⁵²Mn in the f7/2–p3/2 shell model with a quadrupole force, spin 2

⁵²Mn is modelled as five protons and seven neutrons outside an inert ⁴⁰Ca core, in the finite basis of the orbits 0f7/2 and 1p3/2 at ε = 0 and 2.1 MeV. They interact only through the force −0.12 MeV·(r₁r₂/b²)² P₂(cos θ₁₂) between distinct nucleons, for oscillator orbitals of length b. Bound E, the lowest of the 3,973 levels with spin I = 2.

Bounds are rounded outwards (lower ones down, upper ones up). Gaps come from the printed numbers, and each set of other percentages is rounded to sum to 100%, counting any unlisted rest.

Diagonal elements of the interaction V, in MeV:
f7/2–f7/2, J = 0…7: −0.58, −0.47, −0.27, −0.03, 0.19, 0.30, 0.19, −0.27
f7/2–p3/2, J = 2…5: −0.33, 0.05, 0.49, −0.59 (T = 0) and −0.36, 0.18, 0.12, 0.27 (T = 1)
p3/2–p3/2, J = 0…3: −0.49, −0.10, 0.29, −0.10
Between J = 0 pairs in f7/2, p3/2, V ≈ [−0.58, −0.61; −0.61, −0.49].

Average over all determinants of protons (f7/2)⁵, neutrons (f7/2)⁷. Pair counts times means of the unrounded V, isospin 0 then 1, are 19.6875·(−0.0643) + 46.3125·0.0827 for f7/2–f7/2. With Σε = 0, this centroid, taken without regard to spin, is 2.56.

H is the sum over 66 pairs of V + (ε₁ + ε₂)/11, whose lowest eigenvalues, with their (J, T), are at least −0.997 (0, 1), −0.748 (1, 0), −0.661 (5, 0) and −0.650 (2, 1). So E ≥ 66·(−0.997) ≥ −65.81. By Yang's bound one pair state holds at most 12·14/(2·24) = 7/2 pairs, so filling the multiplets gives E ≥ (21/2)·(−0.997) + (21/2)·(−0.748) + (77/2)·(−0.661) + (13/2)·(−0.650) ≥ −48.00.

Minimizing ⟨H⟩ over two-body density matrices that obey necessary conditions gives a lower bound. Coupled to good angular momentum, the matrix has 30 entries, with ⟨I²⟩ = 6 (which fixes the spin only on average) and ⟨T²⟩ ≥ 2. D, Q and G require ⟨O†O⟩ ≥ 0 for O = aa, a†a† and a†a, and T1 and T2 require ⟨O†O + OO†⟩ ≥ 0 for a†a†a† and a†a†a, in blocks labelled by the rank and isospin of O. Where a row's optimum clearly violates a block not yet imposed, one is named. The last row gives up isospin averaging, to fix exactly Z = 5 valence protons.
conditions | blocks, largest size | E ≥ | gap | violated eigenvalue | time
D | 12, 3 | −40.01 | 881% | G(1, 0): −5.9 | 20 ms
DQ | 24, 3 | −39.74 | 875% | G(1, 0): −5.0 | 30 ms
DG | 28, 4 | −10.59 | 203% | Q(3, 0): −0.063 | 40 ms
DQG | 40, 4 | −10.13 | 192% | T2(5/2, 1/2): −0.32 | 40 ms
+T1 | 58, 12 | −5.61 | 88% | T2(5/2, 1/2): −0.066 | 90 ms
+T2 | 79, 34 | −4.77 | 69% | – | 0.3 s
+sharp Z | 86, 68 | −3.89 | 49% | – | 2 s
From above, diagonalization (45,446 states, 5 s) gives −1.78. So −3.89 ≤ E ≤ −1.78 MeV, with the lower bound from the +sharp Z row, whose own certificate isn't printed. Gaps to that upper bound are shares of 4.34 MeV, the trial state's gain below the centroid.

In the trial state, the DQG certificate's squares make up its gap of 8.35 MeV (G 80%, Q 19%, D 1%). Of its 16 G blocks, these matter most. Listed, from unrounded values, are the lowest eigenvalue at the DQ optimum, the MeV lost if the block is dropped, its squares' value in the trial state, and the main transitions in its leading square.
block | eigenvalue | loss | value | transitions
(3, 0) | −5.00 | 1.5 | 0.41 | 41% p3/2→p3/2, 37% p3/2→f7/2, 18% f7/2→f7/2
(2, 1) | −0.64 | 1.3 | 1.00 | 50% p3/2→f7/2, 31% f7/2→f7/2, 16% p3/2→p3/2
(1, 1) | −2.05 | 1.3 | 0.74 | 79% f7/2→f7/2, 21% p3/2→p3/2
(4, 0) | −2.91 | 1.0 | 0.79 | 40% f7/2→f7/2, 38% p3/2→f7/2, 22% f7/2→p3/2
(5, 0) | −2.91 | 1.0 | 0.89 | 48% p3/2→f7/2, 29% f7/2→p3/2, 23% f7/2→f7/2
(3, 1) | −1.33 | 0.77 | 1.00 | 45% p3/2→p3/2, 24% f7/2→f7/2, 21% p3/2→f7/2
(5, 1) | −0.64 | 0.62 | 1.32 | 54% p3/2→f7/2, 28% f7/2→p3/2, 18% f7/2→f7/2
(2, 0) | −2.91 | 0.33 | 0.18 | 73% p3/2→f7/2, 17% f7/2→p3/2, 9% f7/2→f7/2

The orbits' occupations (uncertified), and the number of pairs in the fullest J = 0 isotriplet:
optimum | f7/2 | p3/2 | pairs
DQ | 8.00 | 4.00 | 38.95
DQG | 8.66 | 3.34 | 1.99
+T1 | 10.44 | 1.56 | 1.87
+T2 | 10.67 | 1.33 | 2.22
diagonalization | 10.87 | 1.13 | 1.74

With ⟨H⟩ ≤ −1.78 added, the last rung proves that the lowest state has, on average, 8.69 to 11.71 nucleons in f7/2 and 0.29 to 3.31 in p3/2. So f7/2 holds at least 0.29 fewer than the 12 of simple filling.